A random-field ferromagnet on the checkerboard lattice, repeating every 18 sites

The infinite checkerboard lattice consists of the integer points (x, y) with x + y odd, with metric R² = x² + y². Only symmetries that also keep the grid of points with x and y both even count. Spins σ = ±1 have H = −Σ J σσ′ − Σ η σ, with bonds on the pairs at R² = 2 and those at 4 with a grid point at their midpoint. The couplings have periods (6,0) and (0,6). A cell's sites are a (1,0), b (3,0), c (5,0), d (0,1), e (2,1), f (4,1), g (1,2), h (3,2), i (5,2), j (0,3), k (2,3), l (4,3), m (1,4), n (3,4), o (5,4), p (0,5), q (2,5), r (4,5). Two letters name a bond, which may cross into the next cell. Unless listed, J = 1 and η = 0.

Sample 1: η = −1 on a; η = 1 on d; η = −3 on r; η = −4 on f; η = 6 on c.
Sample 2: η = 1 on i; η = −2 on m; η = 2 on e; η = −3 on n, o; η = −4 on r; η = −5 on g; η = 5 on j, p; η = −6 on a, c; η = 6 on b, h.
Sample 3: η = −1 on i, q; η = 1 on l; η = −3 on f, m; η = 4 on d; η = −5 on h, j, o; η = −6 on e, n; η = 6 on r.
Sample 4: η = −1 on i; η = 1 on n; η = −2 on e, m, o; η = 2 on k; η = −3 on j, r; η = 3 on a; η = 4 on d; η = −6 on b; η = 6 on p.

Bound each sample's ground-state energy per cell, E₀, over all configurations of the infinite lattice.

Per cell, E = −S + 2W, where S is the sum of the strengths |J| and |η|, and W is that sum over the broken (positive) terms. A path of bonds between opposite fields, written [a…b], must break a bond or an end's field. If such paths are weighted so that those through each term add to at most its strength, their total weight is at most W. Those tried here repeat no letter and have at most 6 terms.

Sample 1 has S = 69. Its shortest candidates have 3 terms ([ac], [ad], [cf], [cr]), and the best weights give W ≥ 3. Breaking cf, cr, a in every cell (a single letter is a field) would pay for these, but gives [cbr] no break. Allowing up to 4, 5 terms (16, 56 candidates) gives 5, 7.
The certificate puts weight 1 on [ac], [cf], [cr], [cbf], [cpor], [cdif], [dghf]. So E₀ ≥ −69 + 2·7 = −55.
Setting σ = −1 on the whole cell breaks c, d, so W = 7 and E₀ = −55. The shortest paths proved 43% of W.

Sample 2 has S = 108. Its shortest candidates have 3 terms ([ab], [ae], [ap], [bc], [br], [cp], [eg], [gh], [gi], [gj], [jm], [jo], [mp], [op]), and the best weights give W ≥ 14. Breaking ab, ae, ap, bc, br, cp, eg, gh, gi, gj, jm, jo, mp, op in every cell would pay for these, but gives [adi] no break. Allowing up to 4, 5 terms (88, 428 candidates) gives 24, 25.
The certificate puts weight 1 on [ap], [ae], [ab], [br], [bc], [cp], [eg], [gj], [gh], [jm], [jo], [mp], [op], [adp], [bqn], [cfh], [cdj], [gkh], [gij], [hln], [ilo], [aqeh], [bekn], [bflr], [hifr]. So E₀ ≥ −108 + 2·25 = −58.
Setting σ = +1 only on j, p breaks ap, cp, dj, dp, gj, ij, jm, jo, mp, op, b, e, h, i, so W = 25 and E₀ = −58. The shortest paths proved 56% of W. A ground state can break terms with spare strength only at zero density, and here these are ac, cr, dg, di, jp, km, kq, mn, mo, mq, no, nr, or, a, c, r.

Sample 3 has S = 100. Its shortest candidates have 3 terms ([di], [dj], [fl], [fr], [hl], [il], [ln], [lo], [nr], [or]), and the best weights give W ≥ 6. Breaking di, dj, fr, nr, or, l in every cell would pay for these, but gives [daq] no break. Allowing up to 4 terms (60 candidates) gives 11.
The certificate puts weight 1 on [di], [dj], [fl], [fr], [nr], [or], [dge], [dpj], [ebr], [fcr], [hlr]. So E₀ ≥ −100 + 2·11 = −78.
Setting σ = +1 only on r breaks br, cr, fr, lr, nr, or, d, l, so W = 11 and E₀ = −78. The shortest paths proved 55% of W.

Sample 4 has S = 89. Its shortest candidates have 3 terms ([ab], [ae], [di], [dj], [ek], [jp], [km], [mn], [mp], [no], [nr], [op]), and the best weights give W ≥ 10. Breaking ab, ae, di, dj, ek, jp, km, mp, op, n in every cell would pay for these, but gives [aqb] no break. Allowing up to 4, 5 terms (82, 372 candidates) gives 14, 15.
The certificate puts weight 1 on [ae], [di], [dj], [ek], [jp], [km], [mp], [no], [op], [aqb], [acr], [bcp], [bap], [dgj], [dcfr]. So E₀ ≥ −89 + 2·15 = −59.
Setting σ = +1 only on a, d, p breaks ab, ac, ae, aq, cd, cp, dg, di, dj, jp, mp, op, k, n, so W = 15 and E₀ = −59. The shortest paths proved 67% of W.

All this took 0.2 s, with the cell's paths already listed.